Uncertainty principles compared for a Coulomb-plus-linear potential in two dimensions

(a) A particle in two dimensions has H = −∇² + V with V = r/4 − 1/r (ħ²/2m = 1). E₀ is its lowest energy. Find which inequalities for the kinetic energy T bound E₀, and how well.
(b) E₀ is its lowest energy with angular momentum ℓ = 2. The rest is as in (a).
(c) E₀ is its lowest energy with angular momentum ℓ = 3. The rest is as in (a).

Bounds are rounded outwards (lower ones down, upper ones up). Gaps and percentages come from the rounded numbers as printed.

(a) The ground state has no node, so work among radial states. Here ∇²ψ = ψ″ + ψ′/r, with weight r.

The radial field r^q has divergence (q + 1)r^(q − 1), so Cauchy–Schwarz gives 4T⟨r^(2q)⟩ ≥ (q + 1)²⟨r^(q − 1)⟩². The power means ⟨r^k⟩^(1/k) grow with k.

Hardy, q = −1. The constant vanishes in two dimensions, and V itself is unbounded below.

Coulomb, q = 0. With s = 1/⟨1/r⟩, T ≥ 1/(4s²), while ⟨r⟩ ≥ s and ⟨1/r⟩ = 1/s. So ⟨H⟩ ≥ F = s/4 − 1/s + 1/(4s²), and
  s²(F + 22/25) = s³/4 + 22s²/25 − s + 1/4 = (s − 1/2)²(s/4 + 7/32) + (729/800)(s − 25/54)² ≥ 0
gives E₀ ≥ −22/25 = −0.88.

Heisenberg, q = 1. With s = √⟨r²⟩, T ≥ 1/s². But ⟨r⟩ ≤ s and ⟨1/r⟩ ≥ 1/s point the wrong way for r/4 and −1/r, so the minimum of s/4 − 1/s + 1/s², about 0.1454, is not shown to be a bound. Numerically it lies above E₀.

Sharing T. A share α holds off the attraction, as αT − ⟨1/r⟩ ≥ −1/α by q = 0, and the rest uses q = 1/2, with s = ⟨r⟩ and T ≥ 9/(16s²). The best share is near 0.93. For α = 9/10 the rest is at least F = s/4 + 9/(160s²), and
  s²(F − 9/32) = s³/4 − 9s²/32 + 9/160 = (s − 3/4)²(s/4 + 3/32) + 9/2560 ≥ 0
gives E₀ ≥ −10/9 + 9/32 = −239/288 > −0.8299.

Upper bound. The mean energy of any trial state is at least E₀. The state ψ = e^(−ar) has ⟨rⁿ⁺¹⟩/⟨rⁿ⟩ = (n + 2)/(2a), and kinetic energy a². So ⟨H⟩ = a² + 1/(4a) − 2a, which has a minimum near a = 1.10, and a = 9/8 gives E₀ ≤ 81/64 + 2/9 − 9/4 = −439/576 < −0.7621.

A more flexible state does better. Take ψ = (1 + 2r/5)φ with φ = e^(−7r/5), so that ψ′/φ = −14r/25 − 1. Averaging over the normalized φ², ⟨rⁿ⁺¹⟩/⟨rⁿ⟩ = 5(n + 2)/14, so ⟨1/r⟩ = 14/5, ⟨r⟩ = 5/7, ⟨r²⟩ = 75/98 and ⟨r³⟩ = 375/343. Then
  norm = ⟨4r²/25 + 4r/5 + 1⟩ = 6/49 + 4/7 + 1 = 83/49
  kinetic = ⟨196r²/625 + 28r/25 + 1⟩ = 6/25 + 4/5 + 1 = 51/25
  potential = ⟨r³/25 + r²/5 + 9r/100 − 4/5 − 1/r⟩ = 15/343 + 15/98 + 9/140 − 4/5 − 14/5 = −4581/1372
and E₀ ≤ (51/25 − 4581/1372)/(83/49) < −0.7668.

So −0.8299 ≤ E₀ ≤ −0.7668, a gap of 5.2% of the kinetic energy (1.21). Numerically (uncertified) E₀ ≈ −0.76718. On the same scale the lower bounds −0.8800 and −0.8299 miss it by 9.3% and 5.2%, and the upper bounds −0.7621 and −0.7668 by 0.42% and 0.031%.

(b) Writing ψ = r²e^(2iθ)f(r) makes f a radial function in 6 dimensions, with ∇²f = f″ + 5f′/r and weight r⁵.

The radial field r^q has divergence (q + 5)r^(q − 1), so Cauchy–Schwarz gives 4T⟨r^(2q)⟩ ≥ (q + 5)²⟨r^(q − 1)⟩².

Hardy, q = −1. T ≥ 4⟨1/r²⟩, so H ≥ U = r/4 − 1/r + 4/r², and
  r²(U − 17/20) = r³/4 − 17r²/20 − r + 4 = (r − 8/3)²(r/4 + 7/48) + (27/80)(r − 80/27)² ≥ 0
gives E₀ ≥ 17/20 = 0.85.

Coulomb, q = 0. With s = 1/⟨1/r⟩, T ≥ 25/(4s²), while ⟨r⟩ ≥ s and ⟨1/r⟩ = 1/s. So ⟨H⟩ ≥ F = s/4 − 1/s + 25/(4s²), and
  s²(F − 219/200) = s³/4 − 219s²/200 − s + 25/4 = (s − 10/3)²(s/4 + 13/24) + (3/100)(s − 25/9)² ≥ 0
gives E₀ ≥ 219/200 = 1.095.

Heisenberg, q = 1. With s = √⟨r²⟩, T ≥ 9/s². But ⟨r⟩ ≤ s and ⟨1/r⟩ ≥ 1/s point the wrong way for r/4 and −1/r, so the minimum of s/4 − 1/s + 9/s², about 1.310, is not shown to be a bound. Numerically it lies above E₀.

Sharing T. A share α holds off the attraction, as αT − ⟨1/r⟩ ≥ −1/(25α) by q = 0, and the rest uses q = 1/2, with s = ⟨r⟩ and T ≥ 121/(16s²). The best share is near 0.26. For α = 1/4 the rest is at least F = s/4 + 363/(64s²), and
  s²(F − 4/3) = s³/4 − 4s²/3 + 363/64 = (s − 11/3)²(s/4 + 1/6) + (1/3)(s − 77/24)² ≥ 0
gives E₀ ≥ −4/25 + 4/3 = 88/75 > 1.173.

Upper bound. The state f = e^(−a²r²/2) has ⟨rⁿ⁺²⟩/⟨rⁿ⟩ = (n + 6)/(2a²) and ⟨r⟩ = 15√π/(16a), and kinetic energy 3a². So ⟨H⟩ = 3a² + 15√π/(64a) − 3√π·a/8, which has a minimum near a = 0.451, and a = 7/16 gives E₀ ≤ 147/256 + 15√π/28 − 21√π/128 < 1.233.

So 1.173 ≤ E₀ ≤ 1.233, a gap of 9.8% of the kinetic energy (0.613). Numerically (uncertified) E₀ ≈ 1.2234. On the same scale the lower bounds 0.850, 1.095 and 1.173 miss it by 61%, 21% and 8.2%, and the upper by 1.6%.

(c) Writing ψ = r³e^(3iθ)f(r) makes f a radial function in 8 dimensions, with ∇²f = f″ + 7f′/r and weight r⁷.

The radial field r^q has divergence (q + 7)r^(q − 1), so Cauchy–Schwarz gives 4T⟨r^(2q)⟩ ≥ (q + 7)²⟨r^(q − 1)⟩².

Hardy, q = −1. T ≥ 9⟨1/r²⟩, so H ≥ U = r/4 − 1/r + 9/r², and
  r²(U − 13/10) = r³/4 − 13r²/10 − r + 9 = (r − 4)²(r/4 + 1/4) + (9/20)(r − 10/3)² ≥ 0
gives E₀ ≥ 13/10 = 1.3.

Coulomb, q = 0. With s = 1/⟨1/r⟩, T ≥ 49/(4s²), while ⟨r⟩ ≥ s and ⟨1/r⟩ = 1/s. So ⟨H⟩ ≥ F = s/4 − 1/s + 49/(4s²), and
  s²(F − 3/2) = s³/4 − 3s²/2 − s + 49/4 = (s − 13/3)²(s/4 + 311/480) + (3/160)(s − 19/9)² ≥ 0
gives E₀ ≥ 3/2 = 1.5.

Heisenberg, q = 1. With s = √⟨r²⟩, T ≥ 16/s². But ⟨r⟩ ≤ s and ⟨1/r⟩ ≥ 1/s point the wrong way for r/4 and −1/r, so the minimum of s/4 − 1/s + 16/s², about 1.686, is not shown to be a bound. Numerically it lies above E₀.

Sharing T. A share α holds off the attraction, as αT − ⟨1/r⟩ ≥ −1/(49α) by q = 0, and the rest uses q = 1/2, with s = ⟨r⟩ and T ≥ 225/(16s²). The best share is near 0.17. For α = 1/6 the rest is at least F = s/4 + 375/(32s²), and
  s²(F − 17/10) = s³/4 − 17s²/10 + 375/32 = (s − 9/2)²(s/4 + 65/128) + (27/640)(s − 35/6)² ≥ 0
gives E₀ ≥ −6/49 + 17/10 = 773/490 > 1.577.

Upper bound. The state f = e^(−a²r²/2) has ⟨rⁿ⁺²⟩/⟨rⁿ⟩ = (n + 8)/(2a²) and ⟨r⟩ = 35√π/(32a), and kinetic energy 4a². So ⟨H⟩ = 4a² + 35√π/(128a) − 5√π·a/16, which has a minimum near a = 0.417, and a = 5/12 gives E₀ ≤ 25/36 + 21√π/32 − 25√π/192 < 1.627.

A more flexible state does better. Take f = (1 + r)φ with φ = r^(4/3) e^(−4r/3), so that f′/φ = −4r/3 + 1 + 4/(3r). Averaging over the normalized φ², ⟨rⁿ⁺¹⟩/⟨rⁿ⟩ = (3n + 32)/8, so ⟨1/r²⟩ = 32/377, ⟨1/r⟩ = 8/29, ⟨r⟩ = 4, ⟨r²⟩ = 35/2 and ⟨r³⟩ = 665/8. Then
  norm = ⟨r² + 2r + 1⟩ = 35/2 + 8 + 1 = 53/2
  kinetic = ⟨16r²/9 − 8r/3 − 23/9 + 8/(3r) + 16/(9r²)⟩ = 280/9 − 32/3 − 23/9 + 64/87 + 512/3393 = 21235/1131
  potential = ⟨r³/4 + r²/2 − 3r/4 − 2 − 1/r⟩ = 665/32 + 35/4 − 3 − 2 − 8/29 = 22509/928
and E₀ ≤ (21235/1131 + 22509/928)/(53/2) < 1.624.

So 1.577 ≤ E₀ ≤ 1.624, a gap of 6.7% of the kinetic energy (0.697). Numerically (uncertified) E₀ ≈ 1.6214. On the same scale the lower bounds 1.300, 1.500 and 1.577 miss it by 46%, 17% and 6.4%, and the upper bounds 1.627 and 1.624 by 0.80% and 0.37%.